Weighted Anderson clusters for the spin-1 Heisenberg two-leg ladder

Each cell n ∈ ℤ has spins aₙ and bₙ of length 1 (ħ = 1), and

H = Σₙ [aₙ·aₙ₊₁ + bₙ·bₙ₊₁ − 0.75 aₙ·bₙ].

Bound the ground-state energy per cell, e, by sharing each coupling among its copies in a finite cluster, equally and then optimally.

Gaps and percentage ranges come from the printed, rounded bounds, and the ranges are rounded outwards (lower ends down, upper ends up).

If the translates of K add up to H, then e is at least K's lowest level. All bounds are verified and rounded outwards. On the consecutive sites a₁, b₁, a₂, b₂ (written a₁…b₂), equal shares give

K = a₁·a₂ + b₁·b₂ − (3/8) (a₁·b₁ + a₂·b₂).

For total spin 0, with a₁ + b₁ of length 0, 1 or 2, the matrix is [[3/2, −4√3/3, 0], [−4√3/3, −1/4, −√15/3], [0, −√15/3, −15/4]]. The sectors of K begin at −4.2853 for total spin 0 (3 multiplets), −3.577 for 1 (6), −2.461 for 2 (6), −0.75 for 3 (3) and 1.25 for 4 (1). The lowest is a root of 32λ³ + 80λ² − 386λ − 605. So e ≥ −4.286.

On a₁…b₃, equal shares give

K = (1/2) (a₁·a₂ + a₂·a₃ + b₁·b₂ + b₂·b₃) − (1/4) (a₁·b₁ + a₂·b₂ + a₃·b₃).

The lowest sectors of K begin at −2.576 for total spin 0 (15 multiplets), −2.973 for 1 (36), −3.524 for 2 (40) and −2.657 for 3 (29). So e ≥ −3.524.

The lowest multiplet has ⟨a₁·b₁⟩ = 0.87, ⟨a₂·b₂⟩ = 0.76 and ⟨a₃·b₃⟩ = 0.87. To first order, moving part of a negative coupling to a copy with a lower mean raises the level. Optimizing and rounding gives

K = 0.5 a₁·a₂ + 0.5 a₂·a₃ + 0.5 b₁·b₂ + 0.5 b₂·b₃ + 0.1 a₁·b₁ − 0.95 a₂·b₂ + 0.1 a₃·b₃.

The lowest sectors of K begin at −3.272 for total spin 0, −3.373 for 1, −3.463 for 2 and −2.628 for 3. So e ≥ −3.463. This cluster's −3.457 in the table below uses the shares before rounding.

Matrix-product states of bond dimension χ give e ≤ −2.975 (χ = 2), −3.257 (χ = 4), −3.290 (χ = 8), −3.309 (χ = 16), −3.314 (χ = 32) and −3.315 (χ = 48). For 7 of the 12 clusters tried, picked by their results, the table has the lower bound with equal shares, that level's total spin, and the bound with optimized shares. A gap is the distance to −3.315 as a fraction of |e| ≈ 3.315.

cluster | spins | states | equal shares | total spin | gap | optimized | gap | time
a₁…b₂ | 4 | 81 | −4.286 | 0 | 29% | −4.286 | 29% | 0.01 s
a₁…a₃ | 5 | 243 | −3.838 | 1 | 16% | −3.831 | 16% | 0.02 s
a₁…b₃ | 6 | 729 | −3.524 | 2 | 6.3% | −3.457 | 4.3% | 0.03 s
a₁…a₄ | 7 | 2187 | −3.535 | 1 | 6.6% | −3.457 | 4.3% | 0.1 s
a₁…b₄ | 8 | 6561 | −3.548 | 0 | 7.0% | −3.455 | 4.2% | 0.5 s
b₁…a₅ | 8 | 6561 | −3.557 | 0 | 7.3% | −3.457 | 4.3% | 0.4 s
a₁…a₅ | 9 | 19683 | −3.484 | 1 | 5.1% | −3.416 | 3.0% | 1 s

So −3.416 ≤ e ≤ −3.315. The lower bound comes from the row a₁…a₅, by a separate certificate that is not printed. Optimized, a₁…b₃ already beats the −3.484 of nine spins with equal shares. On a₁…a₄ optimizing gains 0.078. With the rest kept equal, reweighting aₙ·aₙ₊₁ and bₙ·bₙ₊₁ alone recovers 37% of the unrounded gain; aₙ·bₙ alone, 28% (separate gains need not add up).

On a₁…a₅, the rounded shares below, listed from left to right, prove e ≥ −3.418. This cluster's −3.416 in the table above uses the shares before rounding. At the optimum, some state of the lowest level gives all copies of a term one mean. The means are uncertified.

term | copies' means at equal shares | new shares | common mean at the optimum | trial state
aₙ·aₙ₊₁ | −1.50, −1.29, −1.28, −1.56 | 0.2, 0.39, 0.31, 0.1 | −1.360 | −1.328
bₙ·bₙ₊₁ | −1.54, −1.23, −1.55 | 0.23, 0.49, 0.28 | −1.406 | −1.328
aₙ·bₙ | 0.89, 0.83, 0.84, 0.84 | 0.09, −0.39, −0.45, 0 | 0.866 | 0.878

The classical energy is −2.75, so fluctuations deepen it by 20.5 to 24.3%. Linear spin-wave theory gives −3.2664, above [−3.416, −3.315].

With coupling J on aₙ·bₙ, the cluster a₁…b₃ has these rounded best shares. The upper bounds use χ ≤ 16.

J | equal-share bound | shares of aₙ·aₙ₊₁ | bₙ·bₙ₊₁ | aₙ·bₙ | e ≥ | e ≤
−0.375 | −3.229 | 0.5, 0.5 | 0.5, 0.5 | 0.1, −0.575, 0.1 | −3.163 | −2.99499
−1.125 | −3.850 | 0.5, 0.5 | 0.5, 0.5 | 0.15, −1.425, 0.15 | −3.791 | −3.649
−1.5 | −4.190 | 0.5, 0.5 | 0.5, 0.5 | 0.18, −1.86, 0.18 | −4.137 | −4.000
−2.25 | −4.896 | 0.5, 0.5 | 0.5, 0.5 | 0.2, −2.65, 0.2 | −4.853 | −4.720